Bounds from closed walks for the Hubbard model on the diamond lattice at n = 1

Spin-½ electrons move on an infinite three-dimensional lattice with sites A and B in each cell. Each cell's bonds, with the far end's cell offset in brackets, are A–B, B–A(1,0,0), B–A(0,1,0), B–A(0,0,1). Each site has four bonds.

  H = −Σ_bonds t T_ij + Σ_sites U d_i,

with T_ij = Σ_σ (c†_iσ c_jσ + h.c.), n_i = n_i↑ + n_i↓ and d_i = n_i↑ n_i↓. Here t = 1 and U = 12. There is n = 1 electron per site, and e is the ground-state energy per site. What do closed walks prove about e and ⟨d⟩?

Bounds are rounded outwards (lower ones down, upper ones up). Gaps come from the printed bounds.

The Langer–Mattis bound. The lattice is bipartite, with A on one side and B on the other, so averaging over particle–hole conjugation makes every ⟨n_iσ⟩ = ½. Then b_iσ = (2n_i,−σ − 1)c_iσ has {b, b†} = 1 and ⟨{c, b†}⟩ = 0, so c and b obey Pauli's principle as two orbitals would. Since d = (c†b + b†c)/4 + n_σ/2, H is quadratic in them apart from U/4 per site, and a level ε of the hopping matrix gives the block [[ε, 1.5], [1.5, 0]] for each spin. Filling the negative levels gives
  e ≥ 3 − avg √(ε² + 9),
where avg is the mean over that matrix's spectrum. The Fermi sea in a staggered magnetic field ±Δ has ⟨d_i⟩ = ¼ − m_i², m_i being its staggered shift of ⟨n_i↑⟩. With |U|m² ≥ 2Δm − Δ²/|U|,
  e ≤ 3 + Δ²/12 − avg √(ε² + Δ²).

At wave vector k the levels solve ε² − 4 − 2 cos k₁ − 2 cos k₂ − 2 cos k₃ − 2 cos(k₁ − k₃) − 2 cos(k₁ − k₂) − 2 cos(k₂ − k₃) = 0. Let w count the walks of j steps to each site. Then Σw², averaged over the start, is M_2j = avg ε^2j.
  From A (and likewise B), by j:
    1: 1 on B(−1,0,0), B(0,−1,0), B(0,0,−1), B. Σw² = 4.
    2: 4 on A; 1 on A(−1,0,0), A(−1,0,1), A(−1,1,0), A(0,−1,0), A(0,−1,1), A(0,0,−1), A(0,0,1), A(0,1,−1), A(0,1,0), A(1,−1,0), A(1,0,−1), A(1,0,0). Σw² = 28.
    3: 7 on 4 sites; 2 on 12 sites; 1 on 12 sites. Σw² = 256.
    4: 28 on A; 12 on 12 sites; 4 on 6 sites; 2 on 24 sites; 1 on 12 sites. Σw² = 2716.
    5: 64 on 4 sites; 30 on 12 sites; 17 on 12 sites; 6 on 16 sites; 3 on 24 sites; 2 on 12 sites; 1 on 12 sites. Σw² = 31504.
    6: 256 on A; 141 on 12 sites; 72 on 6 sites; 42 on 24 sites; 24 on 12 sites; 9 on 24 sites; 6 on 8 sites; 3 on 48 sites; 1 on 12 sites. Σw² = 387136.
So M_2 = 4, M_4 = 28, M_6 = 256, M_8 = 2716, M_10 = 31504 and M_12 = 387136.

In x = ε², the square root has negative even derivatives and positive odd ones. So Gauss's quadrature overestimates its mean, and Radau's, with an extra node at x = 0, underestimates it.
  One Gauss node, at M_2: e ≥ 3 − √(4 + 9) ≥ −0.6056.
  One Radau node, at M_4/M_2 = 7 with weight M_2²/M_4 = 4/7, and Δ = 5.7: 3 + 2.7075 − (3/7) × 5.7 − (4/7)√(7 + 32.49) gives e ≤ −0.3262.
More nodes are zeros of the orthogonal polynomials P_(j+1) = εP_j − a_j P_(j−1), with a_j = 4, 3, 5, 3.4, 371/85, 23635/6307. Each sum is of weight × square root, and its bound is certified from unrounded values.
  Gauss, to M_6: x² − 12x + 20 = 0 at 2.00000 and 10.00000; 0.75000 × 3.31662 + 0.25000 × 4.35890 ≈ 3.57719, so e ≥ −0.5772.
  Radau, to M_8, Δ = 5.7: 5x² − 77x + 219 = 0 at 3.76427 and 11.63573; 0.23288 × 5.70000 + 0.62581 × 6.02115 + 0.14131 × 6.64272 ≈ 6.03419, so e ≤ −0.3266.
  Gauss, to M_10: 17x³ − 336x² + 1635x − 1484 = 0 at 1.17411, 5.82348 and 12.76711; 0.51923 × 3.18969 + 0.39571 × 3.85013 + 0.08506 × 4.66552 ≈ 3.57657, so e ≥ −0.5766.
  Radau, to M_12, Δ = 5.7: 371x³ − 8723x² + 57092x − 93281 = 0 at 2.46478, 7.56767 and 13.47969; 0.15203 × 5.70000 + 0.53929 × 5.91226 + 0.25206 × 6.32911 + 0.05662 × 6.78010 ≈ 6.03420, so e ≤ −0.3267.
Walks of 16, 24 or 32 steps give −0.5766 ≤ e ≤ −0.3267, in <0.1 s. By Radau's rule the lower formula is at most −0.5765.

Anderson's bound instead spreads one cell of H − μN over equivalent terms of an operator h on the sites A000 B000 A001 B001 A010 A100, numbered from 1, and takes its lowest level over all particle numbers. Sites are named by position, so B100 is site B of cell (1,0,0). The best weights, at μ = 6, round to
  h = −2.82(T_12 + T_25 + T_26)/3 − 1.08 T_23 − 0.1 T_34 + 2.14(d_1 + d_5 + d_6)/3 + 19.74 d_2 + 2.16 d_3 − 0.04 d_4 − 1.07(n_1 + n_5 + n_6)/3 − 9.87 n_2 − 1.08 n_3 + 0.02 n_4.
With 0, 1, 2, … electrons the lowest levels are about 0.00, −10.26, −11.92, −12.52, −12.82, −13.112, −13.111, −13.112, −12.82, −12.52, −11.92, −10.26, 0.00. The proved minimum gives e ≥ [−13.1121 + 6 × 2]/2 ≥ −0.5561. A separate certificate, not shown, has less rounded coefficients, and its own minimum over all particle numbers gives −0.5554.
Below, U varies, and the best bounds' gap is relative to |upper bound|.
U | Langer–Mattis | cluster | upper bound | gap
3 | −1.2383 | −1.3861 | −1.0566 | 17%
6 | −0.9139 | −0.9966 | −0.6200 | 47%
12 | −0.5766 | −0.5554 | −0.3267 | 70%
24 | −0.3189 | −0.2552 | −0.1657 | 54%
48 | −0.1648 | −0.1166 | −0.0832 | 40%
The cluster is better at U = 12, 24 and 48. At large U the two formulas tend to −8/|U| and −4/|U|.

Thus, at U = 12, −0.5554 ≤ e ≤ −0.3267. The lower bound comes from the separate certificate for the cluster. Since e is concave in U with slope ⟨d⟩, the chord to U = 24 gives ⟨d⟩ ≥ (−0.2552 + 0.3267)/12 ≥ 0.005, and that to U = 6 gives ⟨d⟩ ≤ (−0.3267 + 0.9139)/6 ≤ 0.098. Uncertified, the lower formula's slope is 0.037, and a mean-field state with about the energy of the upper bound has 0.026.